4-state Potts model on the close-packed bilayer, with J₁, J₁′, J₂, J₃ and J₃′

The infinite close-packed bilayer consists of the integer points (x, y, z) with z = 0 or 1 and x − y ≡ z mod 3, with metric R² = x² + xy + y² + 2z². Each site has one of 4 colours s, and H = Σ J δ(sᵢ, sⱼ), counting each pair once, with couplings labelled by symmetry class.

class | R² | example | pairs per site
1 | 3 | (0,0,0) to (1,1,0), Δz = 0 | 3
1′ | 3 | (0,0,0) to (1,0,1), Δz = ±1 | 3/2
2 | 6 | (0,0,0) to (0,2,1) | 3/2
3 | 9 | (0,0,0) to (3,0,0), Δz = 0 | 3
3′ | 9 | (0,0,0) to (2,1,1), Δz = ±1 | 3

Bound the ground-state energy per site, E₀, for (J₁, J₁′, J₂, J₃, J₃′) = (−4, −3, 1, 3, 2), (3, 3, 2, 1, 1), (10, 9, 7, −1, 3) and (4, 4, 1, 1, −1).

With spatial averages P = ⟨δ(sᵢ, sⱼ)⟩, the energy per site is E = 3J₁P₁ + (3/2)J₁′P₁′ + (3/2)J₂P₂ + 3J₃P₃ + 3J₃′P₃′. An inequality that holds in every state of a small cluster can be averaged over all the cluster's symmetry images. That makes it a linear constraint on these moments in any configuration, periodic or not. Below, a, b, c, … are the values on a cluster's sites, in order, and brackets give the classes of their pairs. Each step adds a constraint that the last optimum violates, and minimizes E again. The steps were picked from a wider search, with the final certificate known.

For (−4, −3, 1, 3, 2), E = −12P₁ − (9/2)P₁′ + (3/2)P₂ + 9P₃ + 6P₃′. Term by term, E ≥ −33/2 at the moments (P₁, P₁′, P₂, P₃, P₃′) = (1, 1, 0, 0, 0).
On the triangle a (0,0,0), b (3,0,0), c (1,1,0) [ac, bc in class 1; ab in 3], weights 1, 1, −1 give ⟨Σ N²⟩ = 3 − 4P₁ + 2P₃ ≥ 1, or L₁ = 1 − 2P₁ + P₃ ≥ 0. Here N is the total weight of the sites of one colour, and 4 integers with a given sum have the least Σ N² when as equal as possible. It was −1 at the last optimum; now linear programming gives E ≥ −21/2 at (1/2, 1, 0, 0, 0).
On the triangle a (0,0,0), b (1,1,0), c (0,−1,1) [ab in 1; ac in 1′; bc in 3′], weights −1, 1, 1 give ⟨Σ N²⟩ = 3 − 2P₁ − 2P₁′ + 2P₃′ ≥ 1, or L₂ = 1 − P₁ − P₁′ + P₃′ ≥ 0. It was −1/2; now E ≥ −33/4 at (1/2, 1/2, 0, 0, 0).
On the centred triangle a (0,0,0), b (3,0,0), c (1,1,0), d (0,3,0) [ac, bc, cd in 1; ab, ad, bd in 3], weights 1, 1, −1, 1 give ⟨Σ N²⟩ = 4 − 6P₁ + 6P₃ ≥ 1+1, or L₃ = 1 − 3P₁ + 3P₃ ≥ 0. It was −1/2; now E ≥ −7 at (1/3, 2/3, 0, 0, 0).
On the tetrahedron a (0,0,0), b (3,0,0), c (1,1,0), d (0,2,1) [ac, bc in 1; cd in 1′; ad in 2; ab in 3; bd in 3′], weights 1, 1, −1, 1 give ⟨Σ N²⟩ = 4 − 4P₁ − 2P₁′ + 2P₂ + 2P₃ + 2P₃′ ≥ 1+1, or L₄ = 1 − 2P₁ − P₁′ + P₂ + P₃ + P₃′ ≥ 0. It was −1/3; now E ≥ −13/2 at (1/3, 2/3, 1/3, 0, 0).
The certificate is E + 13/2 = 3L₂ + 2L₃ + (3/2)L₄ + (3/2)P₃ + (3/2)P₃′, in which no term is negative. From above, a search of periodic cells suggests colour 1 at (2,−1,0), (0,0,0), (4,1,0), (0,−1,1), (1,0,1), (5,1,1); colour 2 at (1,1,0), (2,2,0), (0,3,0), (2,1,1), (0,2,1), (1,3,1); otherwise colour 3, with periods (3,3,0), (−3,6,0) (18-site cell). Per cell 18 of 54, 18 of 27, 9 of 27, 0 of 54 and 0 of 54 pairs are alike, which matches the optimum, so E₀ = −13/2.
Relative to the ordering energy (a uniformly random configuration’s energy minus this one’s), 13/2, the gap went 154%, 62%, 27%, 7.7%, 0, and dropping one constraint reopens it to 23% (L₂), 15% (L₃) or 7.7% (L₄). For general couplings the multipliers are (−3J₁′ − 3J₂)/2 on L₂, (J₁′ − 2J₁ − J₂)/2 on L₃, 3J₂/2 on L₄, (6J₁ − 3J₁′ + 6J₃)/2 on P₃ and (3J₁′ + 6J₃′)/2 on P₃′. Varying J₃ alone, the proof holds for J₃ ≥ 5/2.

For (3, 3, 2, 1, 1), E = 9P₁ + (9/2)P₁′ + 3P₂ + 3P₃ + 3P₃′. With L₁ to L₄, E ≥ 0 at (0, 0, 0, 0, 0).
On a (2,−1,0), b (0,0,0), c (3,0,0), d (1,1,0), e (0,2,1) [ab, ac, ad, bd, cd in 1; de in 1′; be in 2; bc in 3; ae, ce in 3′], unit weights give ⟨Σ N²⟩ = 5 + 10P₁ + 2P₁′ + 2P₂ + 2P₃ + 4P₃′ ≥ 4+1+1+1, or L₅ = −1 + 5P₁ + P₁′ + P₂ + P₃ + 2P₃′ ≥ 0. It was −1; now E ≥ 3/2 at (0, 0, 0, 0, 1/2).
On a (0,0,0), b (1,1,0), c (−1,2,0), d (1,0,1), e (0,2,1) [ab, ac, bc, de in 1; ad, bd, be, ce in 1′; ae, cd in 2], unit weights give ⟨Σ N²⟩ = 5 + 8P₁ + 8P₁′ + 4P₂ ≥ 4+1+1+1, or L₆ = −1 + 4P₁ + 4P₁′ + 2P₂ ≥ 0. It was −1; now E ≥ 63/32 at (3/16, 1/16, 0, 0, 0).
On a (0,0,0), b (3,0,0), c (1,1,0), d (0,3,0), e (1,0,1) [ac, bc, cd in 1; ae, ce in 1′; be in 2; ab, ad, bd in 3; de in 3′], unit weights give ⟨Σ N²⟩ = 5 + 6P₁ + 4P₁′ + 2P₂ + 6P₃ + 2P₃′ ≥ 4+1+1+1, or L₇ = −1 + 3P₁ + 2P₁′ + P₂ + 3P₃ + P₃′ ≥ 0. It was −5/16; now E ≥ 24/11 at (7/44, 1/11, 0, 5/44, 0).
On a (0,0,0), b (3,0,0), c (0,3,0), d (1,0,1), e (0,2,1) [de in 1; ad, ce in 1′; ae, bd in 2; ab, ac, bc in 3; be, cd in 3′], unit weights give ⟨Σ N²⟩ = 5 + 2P₁ + 4P₁′ + 4P₂ + 6P₃ + 4P₃′ ≥ 4+1+1+1, or L₈ = −1 + P₁ + 2P₁′ + 2P₂ + 3P₃ + 2P₃′ ≥ 0. It was −7/22; now E ≥ 9/4 at (1/12, 1/6, 0, 1/12, 1/6).
On a (2,−1,0), b (0,0,0), c (3,0,0), d (1,0,1), e (2,1,1), f (0,2,1) [ab, ac, de, df, ef in 1; ad, bd, ce in 1′; ae, bf, cd in 2; bc in 3; af, be, cf in 3′], unit weights give ⟨Σ N²⟩ = 6 + 10P₁ + 6P₁′ + 6P₂ + 2P₃ + 6P₃′ ≥ 4+4+1+1, or L₉ = −2 + 5P₁ + 3P₁′ + 3P₂ + P₃ + 3P₃′ ≥ 0. It was −1/2; now E ≥ 33/14 at (0, 1/7, 3/14, 1/14, 2/7).
On a (2,−1,0), b (0,0,0), c (3,0,0), d (1,1,0), e (1,0,1) [ab, ac, ad, bd, cd in 1; ae, be, de in 1′; ce in 2; bc in 3], unit weights give ⟨Σ N²⟩ = 5 + 10P₁ + 6P₁′ + 2P₂ + 2P₃ ≥ 4+1+1+1, or L₁₀ = −1 + 5P₁ + 3P₁′ + P₂ + P₃ ≥ 0. It was −2/7; now E ≥ 5/2 at (0, 1/3, 0, 0, 1/3).
The certificate is E − 5/2 = (1/2)L₅ + (1/2)L₇ + (1/2)L₉ + (1/2)L₁₀. Take colour 1 at (0,0,0), (2,1,1); colour 2 at (1,1,0), (1,0,1); colour 3 at (0,3,0), (0,2,1); otherwise colour 4, with periods (2,2,0), (−2,4,0) (8-site cell). Per cell 0 of 24, 4 of 12, 0 of 12, 0 of 24 and 8 of 24 pairs are alike, which matches the optimum, so E₀ = 5/2.
Relative to the ordering energy, 45/8 − 5/2 = 25/8, the gap went 80%, 32%, 17%, 10%, 8.0%, 4.6%, 0, and dropping one constraint reopens it to 4.6% (L₅), 3.2% (L₇), 8.0% (L₉) or 4.6% (L₁₀). For general couplings the multipliers are (6J₁ − 4J₁′ − 3J₂ + 4J₃′)/8 on L₅, (10J₁′ + 20J₃′ − 6J₁ − 15J₂)/4 on L₇, (3J₂ − J₁′ − 2J₃′)/2 on L₉, (6J₁ − 4J₁′ + 9J₂ − 20J₃′)/8 on L₁₀ and 3J₁ − 6J₁′ + 9J₂ + 3J₃ − 12J₃′ on P₃. Varying J₁′ alone, the proof holds for 14/5 ≤ J₁′ ≤ 3.

For (10, 9, 7, −1, 3), E = 30P₁ + (27/2)P₁′ + (21/2)P₂ − 3P₃ + 9P₃′. With L₁ to L₁₀, E ≥ 1 at (0, 1/6, 1/6, 1, 0).
On a (2,−1,0), b (0,0,0), c (1,1,0), d (2,1,1), e (0,2,1) [ab, ac, bc, de in 1; cd, ce in 1′; ad, be in 2; ae, bd in 3′], unit weights give ⟨Σ N²⟩ = 5 + 8P₁ + 4P₁′ + 4P₂ + 4P₃′ ≥ 4+1+1+1, or L₁₁ = −1 + 4P₁ + 2P₁′ + 2P₂ + 2P₃′ ≥ 0. It was −1/3; now E ≥ 9/4 at (0, 0, 1/2, 1, 0).
On a (0,0,0), b (0,3,0), c (1,0,1), d (−1,1,1), e (2,1,1) [cd, ce in 1; ac, ad in 1′; be in 2; ab, de in 3; ae, bc, bd in 3′], weights −1, 1, 1, 1, −1 give ⟨Σ N²⟩ = 5 − 4P₁′ − 2P₂ − 4P₃ + 6P₃′ ≥ 1, or L₁₂ = 2 − 2P₁′ − P₂ − 2P₃ + 3P₃′ ≥ 0. It was −1/2; now E ≥ 5/2 at (0, 1/6, 1/6, 1, 1/6).
On a (0,0,0), b (1,1,0), c (−1,2,0), d (1,0,1), e (2,1,1), f (0,2,1) [ab, ac, bc, de, df, ef in 1; ad, bd, be, bf, cf in 1′; af, cd in 2; ae, ce in 3′], unit weights give ⟨Σ N²⟩ = 6 + 12P₁ + 10P₁′ + 4P₂ + 4P₃′ ≥ 4+4+1+1, or L₁₃ = −2 + 6P₁ + 5P₁′ + 2P₂ + 2P₃′ ≥ 0. It was −1/2; now E ≥ 60/19 at (0, 6/19, 0, 1, 4/19).
On (0,0,0), (3,0,0), (1,0,1) [ac in 1′; bc in 2; ab in 3], weights −1, 1, 1 give ⟨Σ N²⟩ = 3 − 2P₁′ + 2P₂ − 2P₃ ≥ 1, or L₁₄ = 1 − P₁′ + P₂ − P₃ ≥ 0. It was −6/19; now E ≥ 31/8 at (0, 1/3, 1/12, 3/4, 1/12).
On the tetrahedron a (0,0,0), b (0,3,0), c (1,0,1), d (−1,1,1) [cd in 1; ac, ad in 1′; ab in 3; bc, bd in 3′], weights −1, 1, 1, 1 give ⟨Σ N²⟩ = 4 + 2P₁ − 4P₁′ − 2P₃ + 4P₃′ ≥ 1+1, or L₁₅ = 1 + P₁ − 2P₁′ − P₃ + 2P₃′ ≥ 0. It was −1/4; now E ≥ 4 at (0, 1/3, 0, 2/3, 1/6).
The certificate is E − 4 = (7/2)L₁₃ + 2L₁₄ + L₁₅ + 8P₁ + (3/2)P₂. Take colour 1 where x + y + 4z ≡ 0, 3 mod 8; colour 2 for 4, 7; colour 3 for 1, 6; otherwise colour 4 (16-site cell). Per cell 0 of 48, 8 of 24, 0 of 24, 32 of 48 and 8 of 48 pairs are alike, which matches the optimum, so E₀ = 4.
Relative to the ordering energy, 15 − 4 = 11, the gap went 27%, 16%, 14%, 7.7%, 1.1%, 0, and dropping one constraint reopens it to 14% (L₁₃), 5.2% (L₁₄) or 1.1% (L₁₅). The simpler choice of colour 1 where 3x + z ≡ 1 mod 9; colour 2 for 3; colour 3 for 6, 7; otherwise colour 4 (6-site cell) has moments (0, 2/9, 2/9, 1, 2/9), so the certificate's nonzero term is P₂ = 2/9, and it lies (3/2)·(2/9) = 1/3 above the lower bound.

For (4, 4, 1, 1, −1), E = 12P₁ + 6P₁′ + (3/2)P₂ + 3P₃ − 3P₃′. With L₁ to L₁₅, E ≥ −3/2 at (0, 0, 1, 0, 1).
On (0,0,0), (−1,2,0), (2,1,1) [ab in 1; ac, bc in 3′], weights 1, 1, −1 give ⟨Σ N²⟩ = 3 + 2P₁ − 4P₃′ ≥ 1, or L₁₆ = 1 + P₁ − 2P₃′ ≥ 0. It was −1; now E ≥ 0 at (0, 0, 1, 0, 1/2).
On the tetrahedron a (2,−1,0), b (0,0,0), c (3,0,0), d (0,2,1) [ab, ac in 1; bd in 2; bc in 3; ad, cd in 3′], weights 1, 1, 1, −1 give ⟨Σ N²⟩ = 4 + 4P₁ − 2P₂ + 2P₃ − 4P₃′ ≥ 1+1, or L₁₇ = 1 + 2P₁ − P₂ + P₃ − 2P₃′ ≥ 0. It was −1; now E ≥ 1/2 at (0, 1/3, 0, 0, 1/2).
On the sites of L₅, weights 1, 1, 1, 1, −1 give ⟨Σ N²⟩ = 5 + 10P₁ − 2P₁′ − 2P₂ + 2P₃ − 4P₃′ ≥ 1+1+1, or L₁₈ = 1 + 5P₁ − P₁′ − P₂ + P₃ − 2P₃′ ≥ 0. It was −1/3, but (1/15, 1/5, 1/15, 0, 8/15) still reaches 1/2.
On the regular octahedron a (0,0,0), b (1,1,0), c (−1,2,0), d (1,0,1), e (−1,1,1), f (0,2,1) [ab, ac, bc, de, df, ef in 1; ad, ae, bd, bf, ce, cf in 1′; af, be, cd in 2], unit weights give ⟨Σ N²⟩ = 6 + 12P₁ + 12P₁′ + 6P₂ ≥ 4+4+1+1, or L₁₉ = −2 + 6P₁ + 6P₁′ + 3P₂ ≥ 0. It was −1/5; now E ≥ 2/3 at (1/18, 1/6, 2/9, 0, 4/9).
On a (0,0,0), b (1,1,0), c (−1,2,0), d (2,2,0), e (0,3,0), f (1,0,1), g (−1,1,1), k (2,1,1), l (0,2,1), m (1,3,1), with [ab] for δ(a, b), add these lines, whose means follow the arrows:
  4([ce] + [fk]) + 3([ab] + [ac] + [bc] + [bd] + [be] + [de] + [fg] + [fl] + [gl] + [kl] + [km] + [lm]) → 44P₁
  4[bl] + [af] + [bf] + [bk] + [cg] + [cl] + [dk] + [el] + [em] → 12P₁′
  [al] + [bg] + [bm] + [dl] − 2([cf] + [ek]) → 0, in class 2
  3([ae] + [cd] + [fm] + [gk]) → 12P₃
  −2([ak] + [ck] + [cm] + [df] + [ef] + [eg]) → −12P₃′
Over 4¹⁰ states the least sum is 0, so L₂₀ = 11P₁ + 3P₁′ + 3P₃ − 3P₃′ ≥ 0. It was −2/9; now E ≥ 4/5 at (1/10, 1/30, 2/5, 0, 2/5).
The certificate is E − 4/5 = (3/5)L₁₇ + (7/10)L₁₉ + (3/5)L₂₀ + (3/5)P₃. Take colour 1 at (0,0,0), (2,1,1); colour 2 at (1,1,0), (1,0,1); colour 3 at (0,3,0), (0,2,1); otherwise colour 4, with periods (2,2,0), (−2,4,0) (8-site cell). Per cell 0 of 24, 4 of 12, 0 of 12, 0 of 24 and 8 of 24 pairs are alike, and the moments are (0, 1/3, 0, 0, 1/3), so 4/5 ≤ E₀ ≤ 1. The gap, (3/5)·(1/3) = 1/5, comes from L₁₇ = 1/3. The search did not close it.
Relative to the ordering energy, 39/8 − 1 = 31/8, the gap went 65%, 26%, 13%, 13%, 8.6%, 5.2%, and dropping one constraint widens it to 8.1% (L₁₇), 13% (L₁₉) or 8.6% (L₂₀). The simpler choice of colour 1 where 3x + z ≡ 1 mod 9; colour 2 for 3; colour 3 for 6, 7; otherwise colour 4 (6-site cell) has moments (0, 2/9, 2/9, 1, 2/9), so the certificate's nonzero terms are L₁₇ = 4/3, L₂₀ = 3 and P₃ = 1, and it lies (3/5)·(4/3) + (3/5)·3 + (3/5)·1 = 16/5 above the lower bound.

The searches whose results were kept took 0.8 s.